Bottom of the lowest band, from local energies, in a tetragonal lattice with space group P4/ncc

A particle in the infinite continuum has H = −∇² + V, where

V = −4 C₁ − 4 C₂
C₁ = sin x sin 2z + sin y sin 2z
C₂ = sin 2x cos y sin z − cos x sin 2y sin z

The coordinates are the phases bᵢ·r of the cell's reciprocal basis, so ∇² = ∂x² + ∂y² + 0.75∂z², with energies in units of ħ²b₁²/2m. Reciprocal vectors G = (h, j, l) have integer entries, and |G|² = h² + j² + 0.75l². Bound the least energy E₀, which is measured from V's mean.

Bounds and percentage ranges are rounded outwards (lower limits down, upper ones up). Percentages come from the printed numbers.

Term by term V ≥ −(4×2 + 4×2) = −16, and subdividing the cell proves V ≥ v = −8.01. To improve on E₀ ≥ −8.01, write H = (∇ + ∇S)†·(∇ + ∇S) + ε, with S real and periodic. Here ε = V + ∇²S − |∇S|² is the local energy of exp(−S). The first term is nonnegative and annihilates exp(−S), so min ε ≤ E₀ ≤ max ε (Barta).

Build S from C₁ and C₂. Each symmetrized wave C below has −∇²C = tC, so its coefficient in ∇Cᵢ·∇Cⱼ is that in CᵢCⱼ times (tᵢ + tⱼ − t)/2.

wave | t | size at most
C₁ | 4 | 2
C₂ | 5.75 | 2
C₃ = sin x sin y | 2 | 1
C₄ = cos 2z | 3 | 1
C₅ = cos 2x + cos 2y | 4 | 2
C₆ = sin x sin y cos 2z | 5 | 1
C₇ = cos 2x cos 2z + cos 2y cos 2z | 7 | 2
C₈ = sin 3x sin y + sin x sin 3y | 10 | 2
C₉ = cos 3x cos y cos z − cos x cos 3y cos z | 10.75 | 2
C₁₀ = cos 4z | 12 | 1
C₁₁ = sin 3x sin y cos 2z + sin x sin 3y cos 2z | 13 | 2
C₁₂ = sin x sin y cos 4z | 14 | 1
C₁₃ = cos 4x + cos 4y | 16 | 2
C₁₄ = cos 2x cos 4z + cos 2y cos 4z | 16 | 2
C₁₅ = cos 3x cos y cos 3z − cos x cos 3y cos 3z | 16.75 | 2
C₁₆ = sin 3x sin 3y | 18 | 1
C₁₇ = cos 4x cos 2z + cos 4y cos 2z | 19 | 2
C₁₈ = cos 4x cos 2y + cos 2x cos 4y | 20 | 2
C₁₉ = sin 3x sin 3y cos 2z | 21 | 1
C₂₀ = cos 4x cos 2y cos 2z + cos 2x cos 4y cos 2z | 23 | 2

C₁² = 1/2 + C₃ − (1/4) C₅ − (1/2) C₁₀ − C₁₂ + (1/4) C₁₄, so |∇C₁|² = 2 + 3 C₃ − (1/2) C₅ + C₁₀ + 3 C₁₂ − C₁₄
C₁C₂ = −(1/4) C₉ + (1/4) C₁₅, so ∇C₁·∇C₂ = (1/8) C₉ − (7/8) C₁₅
C₂² = 1/4 − (1/4) C₃ − (1/4) C₄ + (1/8) C₅ + (1/4) C₆ − (1/8) C₇ − (1/4) C₈ + (1/4) C₁₁ − (1/8) C₁₃ − (1/4) C₁₆ + (1/8) C₁₇ − (1/8) C₁₈ + (1/4) C₁₉ + (1/8) C₂₀, so |∇C₂|² = 23/16 − (19/16) C₃ − (17/16) C₄ + (15/32) C₅ + (13/16) C₆ − (9/32) C₇ − (3/16) C₈ − (3/16) C₁₁ + (9/32) C₁₃ + (13/16) C₁₆ − (15/32) C₁₇ + (17/32) C₁₈ − (19/16) C₁₉ − (23/32) C₂₀

For S = s₁C₁ + s₂C₂, ε has mean −2 s₁² − 1.4375 s₂², and its terms include C₁ times −4 − 4 s₁ and C₂ times −4 − 5.75 s₂.

The coefficients −1 and −16/23 would make ∇²S cancel V. Tuned for a term-by-term estimate, S = −0.31 C₁ − 0.49 C₂ gives
ε = −0.53734375 − 2.76 C₁ − 1.1825 C₂ − 0.00318125 C₃ + 0.25510625 C₄ − 0.064496875 C₅ − 0.19508125 C₆ + 0.067528125 C₇ + 0.04501875 C₈ − 0.037975 C₉ − 0.0961 C₁₀ + 0.04501875 C₁₁ − 0.2883 C₁₂ − 0.067528125 C₁₃ + 0.0961 C₁₄ + 0.265825 C₁₅ − 0.19508125 C₁₆ + 0.112546875 C₁₇ − 0.127553125 C₁₈ + 0.28511875 C₁₉ + 0.172571875 C₂₀.
The waves add up to at most 11.408 in size, so E₀ ≥ −11.95, which is no better than v.

Tuned for the true minimum, S = −0.49 C₁ − 0.72 C₂ gives
ε = −1.2254 − 2.04 C₁ + 0.14 C₂ − 0.1047 C₃ + 0.5508 C₄ − 0.12295 C₅ − 0.4212 C₆ + 0.1458 C₇ + 0.0972 C₈ − 0.0882 C₉ − 0.2401 C₁₀ + 0.0972 C₁₁ − 0.7203 C₁₂ − 0.1458 C₁₃ + 0.2401 C₁₄ + 0.6174 C₁₅ − 0.4212 C₁₆ + 0.243 C₁₇ − 0.2754 C₁₈ + 0.6156 C₁₉ + 0.3726 C₂₀.
At (0, 0, π/2), ε ≈ −4.15, and subdivision proves −4.33 ≤ ε ≤ 4.1 everywhere.

Since min ε is concave in S, it can be maximized numerically, and then proved by subdivision. The listed waves join S in order of their terms' sizes in the last ε above. The shortfall is measured from the upper end of −2.576 ≤ E₀ ≤ −2.575, which Ritz's method and a Schur complement give in 522 fully symmetric functions (the ground state is positive, so it has that symmetry).

waves in S | rounded coefficients of C₁, C₂ | E₀ ≥ | relative shortfall | time
C₁ and C₂ | −0.49, −0.71 | −4.33 | 68% | 0.3 s
+ C₁₅, C₂₀ | −0.48, −0.38 | −4.34 | 69% (no gain) | 0.3 s
+ C₄, C₁₂, C₁₉ | −0.63, −0.43 | −3.92 | 52% | 1.0 s
+ C₆, C₁₄, C₁₆, C₁₇, C₁₈ | −0.64, −0.44 | −3.64 | 41% | 0.96 s
+ C₃, C₅, C₇, C₈, C₉, C₁₀, C₁₁, C₁₃ | −0.65, −0.48 | −2.92 | 13% | 0.8 s
+ 20 more from the previous row's ε | −0.78, −0.51 | −2.71 | 5.2% | 2.0 s

Add one wave to C₁ and C₂ and optimize again, for six of the 18 others. C₁₂ with a rounded coefficient of −0.063 gives E₀ ≥ −3.92 (removing 23% of the shortfall) and C₁₈ with 0.011 gives −4.01 (18%). C₄, C₁₅, C₁₉ and C₂₀ each remove little or nothing.

Second-order perturbation theory gives −4²×(1/2)/4 − 4²×(1/4)/5.75 ≈ −2.6957, which is provably too low, by 4.6% to 4.7% of |E₀|.